A spin-7 Bose gas with collision energies 5, 0, 0, 5, 3, 0, 7, 4: bounds for all particle numbers

N bosons of spin f = 7 share one spatial mode, so each has 15 states. With n_F the number of pairs of total spin F = 0, 2, 4, 6, 8, 10, 12, 14,
H = 5 n₀ + 5 n₆ + 3 n₈ + 7 n₁₂ + 4 n₁₄.
Bound the ground-state energy E_N for every N, and the energy per pair e = lim 2E_N/N².

Bounds are rounded outwards (lower ones down, upper ones up), and the certificate's constant and x_F terms down. Gaps and percentages come from the printed numbers, and pair fractions are rounded to sum to 1.

The energy per pair is linear in the fractions x_F of pairs with each F, and any condensate bounds it from above. In one Zeeman state the x_F are squared Clebsch–Gordan coefficients, and the energies are about 4 for |7⟩, 5.444 for |6⟩, 3.376 for |5⟩, 3.597 for |4⟩, 4.017 for |3⟩, 3.284 for |2⟩, 3.073 for |1⟩ and 3.349 for |0⟩. The lowest has x = (0, 28/221, 4536/46189, 350/3553, 600/5681, 58212/482885, 1144/7429, 11011/37145). Among all superpositions of two Zeeman states, the following have the two lowest interior minima. The state √p |7⟩ + √(1 − p) |−7⟩ has at most 4 p² + 4 (1 − p)² + 2.3762 p(1 − p), which is at most 2.595 at p = 1/2. The state √p |5⟩ + √(1 − p) |−5⟩ has at most (5824/1725) p² + (5824/1725) (1 − p)² + 3.6993 p(1 − p), which is at most 2.613 at p = 1/2. Varying all 15 amplitudes gives e ≤ 2.405, with x ≈ (0.00971, 0.17315, 0.03241, 0.06051, 0.09068, 0.26363, 0.10071, 0.26920).

For k = 1, …, 14, the rank-k multipole's square, N + 2 Σ R_k(F) n_F with the 6j symbol R_k(F) = 15{7 7 F; 7 7 k}, isn't negative. So G_k = Σ R_k(F) x_F ≥ −1/(N − 1), which tends to 0. Minimizing over the x_F under such conditions bounds e from below. Start from e ≥ 0 at x₂ = 1, and each time impose the violated one that gains most. Only the closest runners-up are named, and bounds come from the unrounded minima.
1. G₁ = (−56 x₀ − 53 x₂ − 46 x₄ − 35 x₆ − 20 x₈ − x₁₀ + 22 x₁₂ + 49 x₁₄)/56 is −53/56 there. Imposing G₁ ≥ 0 gives e ≥ 0.080, at x₁₀ = 49/50 and x₁₄ = 1/50. In its place, G₃ (which was −0.69) would give no gain, G₅ (which was −0.30) would give no gain and G₈ (which was −0.32) would give no gain.
2. G₆ = (369512 x₀ + 29051 x₂ − 159158 x₄ + 70665 x₆ + 62700 x₈ − 123101 x₁₀ + 147862 x₁₂ + 20449 x₁₄)/369512 is −0.325 there. Imposing G₆ ≥ 0 gives e ≥ 1.739, at x₂ ≈ 0.399, x₁₀ ≈ 0.166 and x₁₄ ≈ 0.435. In its place, G₇ (which was −0.18) would give 1.085 and G₂ (which was −0.48) would give 0.861.
3. G₅ ≈ −x₀ − 0.2982 x₂ + 0.404 x₄ + 0.1767 x₆ − 0.3576 x₈ + 0.0529 x₁₀ + 0.2112 x₁₂ + 0.1291 x₁₄ is −0.0540 there. Imposing G₅ ≥ 0 gives e ≥ 1.987, at x₂ ≈ 0.366, x₄ ≈ 0.107, x₁₀ ≈ 0.030 and x₁₄ ≈ 0.497. In its place, G₁₃ (which was −0.037) would give 1.911.
4. G₁₂ ≈ x₀ − 0.2668 x₂ − 0.1796 x₄ + 0.4002 x₆ + 0.2117 x₈ + 0.0296 x₁₀ + 0.0011 x₁₂ + 5×10⁻⁶ x₁₄ is −0.116 there. Imposing G₁₂ ≥ 0 gives e ≥ 2.151, at x₀ ≈ 0.075, x₂ ≈ 0.186, x₄ ≈ 0.164, x₁₀ ≈ 0.131 and x₁₄ ≈ 0.444. In its place, G₈ (which was −0.11) would give 2.101.
5. G₇ = (−8398 x₀ + 1121 x₂ + 2297 x₄ − 3027 x₆ + 2193 x₈ − 1531 x₁₀ + 2977 x₁₂ + 169 x₁₄)/8398 is −0.020 there. Imposing G₇ ≥ 0 gives e ≥ 2.199, at x₀ ≈ 0.066, x₂ ≈ 0.176, x₄ ≈ 0.169, x₈ ≈ 0.034, x₁₀ ≈ 0.114 and x₁₄ ≈ 0.441. In its place, G₁₃ (which was −0.014) would give 2.199.
All 14 now hold. As Σ x_F = 1,
5 x₀ + 5 x₆ + 3 x₈ + 7 x₁₂ + 4 x₁₄ ≥ 2.1988 + 1.13 G₁ + 6.092 G₆ + 3.314 G₅ + 3.503 G₁₂ + 2.351 G₇ + 1.2023 x₆ + 0.3822 x₁₂,
so for every N, 2.1988 N(N − 1) − 16.39 N ≤ 2E_N ≤ 2.405 N(N − 1). This certificate is rounded. The unrounded one, which isn't printed, proves the stronger 2.199.

Unrounded, the best condensate has, for k ≤ 8, G₁ ≈ 0, G₂ ≈ 0.17, G₃ ≈ 0, G₄ ≈ 0.22, G₅ ≈ 0, G₆ ≈ 0.0037, G₇ ≈ 0.017, G₈ ≈ 0.022. With its energy rounded up to 2.405, the excess of 0.2062 over 2.1988 comes from the certificate's terms (multiplier times value in the unrounded state), led by 1.2023·0.0605 for x₆ (35%), 2.351·0.0172 for G₇ (20%), 0.3822·0.101 for x₁₂ (19%), 3.503·0.00902 for G₁₂ (15%) and 6.092·0.00370 for G₆ (11%).

Any q of the bosons have at least the q-particle ground energy, so that energy per pair also bounds e. It can be taken for the plain H, or after subtracting the best multiples of the G_k.
q | levels | e ≥, plain | e ≥, with G_k | gap | time
2 | 8 | 0.000 | 2.199 | 20% | 2 ms
3 | 32 | 0.713 | 2.205 | 19% | 0.5 s
4 | 126 | 0.866 | 2.218 | 18% | 1 s
Gaps are shares of 103/30 − 2.405, the gain over the mean pair energy. So 2.218 ≤ e ≤ 2.405, with the lower bound from the row q = 4, whose own certificate isn't printed. With the energy capped at that upper bound, the linear program proves that the optimal condensate has a spin per boson, √(56 G₁), of at most 2.91.

At finite N, the bounds on E_N are:
N | ≥ (same certificate) | ≥ (linear program at this N) | ≤ (diagonalization) | ≤ (condensate)
4 | −19.6 | 0.0 | 5.2 | 14.5
5 | −19.0 | 0.0 | 14.1 | 24.1
6 | −16.2 | 4.0 | 23.0 | 36.1
8 | −4.0 | 19.2 | 48.7 | 67.4